Sums of squares for a spin-½ chain with XYY, X and Z terms

Each site n ∈ ℤ has a spin ½, with Pauli matrices Xₙ, Yₙ, Zₙ, and

H = Σₙ [−XₙYₙ₊₁Yₙ₊₂ − 0.5 Xₙ + 0.5 Zₙ].

Bound the ground-state energy per site, e, by writing H as a constant plus squares.

Bounds are rounded outwards (lower ones down, upper ones up), but values after ≈ are rounded to the nearest. Gaps come from the printed numbers.

Term by term, e ≥ −2. Anticommuting terms do better, with a term shared among its translates where that helps: (−0.5X₁Y₂Y₃ − 0.5X₂Y₃Y₄ − 0.5X₃ + 0.5Z₃)² = 1, so e ≥ −1.

A square A†A has a nonnegative mean, and a Pauli string's lies in [−1, 1]. Write ≃ for equality once summed over translates.
A = 8 − 4X₃ + 4Z₃ − Y₂Y₃ − 3X₁Y₂Y₃ − 3X₂Y₃Y₄ − 2X₃Y₄Y₅ has A†A = 119 + 6X₁ − 64X₃ + 64Z₃ − 16Y₂Y₃ + 16Y₄Y₅ − 48X₁Y₂Y₃ − 48X₂Y₃Y₄ − 32X₃Y₄Y₅ ≃ 119 − 58X₁ + 64Z₁ − 128X₁Y₂Y₃.
The summand of H is then ≃ (1/128) A†A − 119/128 − (3/64) X₁, so e ≥ −119/128 − 3/64 = −125/128 ≈ −0.9766.

Matrix-product states of bond dimension χ give e ≤ −0.9265 (χ = 2), −0.9317 (χ = 4) and −0.9318 (χ = 8 to 32). The best product state found has −0.7975, which puts the correlation energy at about 0.1343. Gaps to −0.9318 below are fractions of that.

A semidefinite program finds the best squares built from all strings, of limited length, in a window of sites, with leftover terms of H bounded by their size:

most factors | most sites spanned | window | strings | e ≥ | gap | time
1 | 1 | 4 | 13 | −1.708 | 578% | 0.02 s
1 | 1 | 12 | 37 | −1.708 | 578% | 0.03 s
2 | 2 | 4 | 40 | −0.979 | 35% | 0.04 s
2 | 2 | 10 | 112 | −0.966 | 25% | 0.5 s
2 | 3 | 6 | 100 | −0.9410 | 6.9% | 0.3 s
3 | 3 | 4 | 112 | −0.955 | 17% | 0.2 s
3 | 3 | 6 | 208 | −0.9335 | 1.3% | 4 s
2 | 3 | 10 | 184 | −0.9389 | 5.3% | 3 s

So −0.9335 ≤ e ≤ −0.9318. The lower bound comes from the row (3, 3, 6), by a separate certificate that is not printed. The row (2, 3, 6) falls from −0.9410 to −0.956 when the squares may not use XₙYₙ₊₁ anywhere, −0.955 without Yₙ, −0.949 without XₙZₙ₊₁, −0.948 without XₙYₙ₊₂, −0.947 without YₙYₙ₊₁, −0.946 without Xₙ, −0.944 without ZₙYₙ₊₁ and −0.944 without XₙXₙ₊₁. Other strings, which it uses no more than these, were not tested.

uncertified mean | best row's optimum | trial state
XₙYₙ₊₁Yₙ₊₂ | 0.370 | 0.366
Xₙ | 0.606 | 0.621
Zₙ | −0.520 | −0.512